The mixture A₆B₄ in a one-dimensional trap, with Gaussian forces

Six bosons A of mass 3 and four bosons B of mass 2 move in ℝ, each with p²/2m + ½mx² (ħ = ω = 1). A pair at distance r has V = 0.5 exp(−r²) for AA, V = exp(−r²) for AB and V = 0.5 exp(−r²) for BB. E is the ground-state energy.

Bounds, including those on the pairs' levels, are rounded outwards (lower ones down, upper ones up). The gap and percentages come from the printed numbers.

The total mass is 18 + 8 = 26. Post's identity makes H − 1/2 a sum of pair terms ½wp² + ½kr² + V, with k = mm′/26 and w = (m + m′)²/(26mm′). Bazley's projection certifies their levels.
pair | number | k | w | √(wk) | first order | level ≥
AA | 15 | 9/26 | 2/13 | 0.2308 | 0.1154 + 0.3873 | 0.4607
AB | 24 | 3/13 | 25/156 | 0.1923 | 0.0962 + 0.7385 | 0.5465
BB | 6 | 2/13 | 2/13 | 0.1538 | 0.0769 + 0.3536 | 0.3408
So E ≥ 0.5 + 15 × 0.4607 + 24 × 0.5465 + 6 × 0.3408 = 22.5713.

The internal kinetic energy of A₆ and B₄ can be reshared, since any normalized mix of pᵢ − P/N, pⱼ − P′/N′ and two species' relative momentum is conjugate to r, with P and P′ their total momenta. A share s from N bosons of total mass M gives like pairs w = 4s/M, and n unlike pairs √w = Σ√(s(N − 1)²/Mn) + √((M + M′)²/26MM′n). A gives 0.3 (was 9/13) to AA and 0.7 (was 4/13) to AB; B gives 0.77 (was 9/13) to AB and 0.23 (was 4/13) to BB (0.28 s to optimize).
pair | w, rounded down | √(wk) | first order | level ≥
AA | 0.3 × 2/9 ≥ 0.066666 | 0.1519 | 0.0760 + 0.4168 | 0.4383
AB | [√(0.7 × 25/432) + √(0.77 × 3/64) + √(13/1728)]² ≥ 0.22847 | 0.2296 | 0.1148 + 0.7080 | 0.5741
BB | 0.23 × 1/2 ≥ 0.11500 | 0.1330 | 0.0665 + 0.3662 | 0.3299
Now E ≥ 0.5 + 15 × 0.4383 + 24 × 0.5741 + 6 × 0.3299 = 22.8323.

From above take exp(−½Σar²), with a = 0.2 for AA, 0.03 for AB and 0.11 for BB. A pair has ⟨r²⟩ = (1/2)R and ⟨exp(−r²)⟩ = (1 + R)^(−1/2), where R is its resistance in a network of conductances a. Modes within A have stiffness 6 × 0.2 + 4 × 0.03 = 1.32 and within B have stiffness 6 × 0.03 + 4 × 0.11 = 0.62. Energies are rounded up.
pair | R | (1/4)a(1/m + 1/m′) | (1/4)kR | ⟨V⟩ | all such pairs
AA | 2/1.32 ≈ 1.515 | 0.0334 | 0.1312 | 0.3153 | 7.1985
AB | (5/6)/1.32 + (3/4)/0.62 + 1/0.7200 ≈ 3.230 | 0.0063 | 0.1864 | 0.4863 | 16.2960
BB | 2/0.62 ≈ 3.226 | 0.0275 | 0.1241 | 0.2433 | 2.3694
With the centre of mass, E ≤ 26.3639.

So 22.8323 ≤ E ≤ 26.3639. The gap 3.5316 is 20% of the trial state's Σ|⟨V⟩| = 17.9, and resharing closed 7% of Post's. Gaussians of the unrounded widths overshoot the reshared levels by totals of 0.2880 for AA, 2.7908 for AB and 0.2785 for BB, leaving 0.1743 for the trial state's extra kinetic energy and rounding.

Changing only AB gives:
V for AB | A's share to AB | Post | reshared | upper
−exp(−r²) | 0.82 | −8.003 | −7.170 | −5.567
0.5 exp(−r²) | 0.4 | 19.122 | 19.139 | 20.023
2 exp(−r²) | 0.79 | 25.355 | 25.953 | 36.630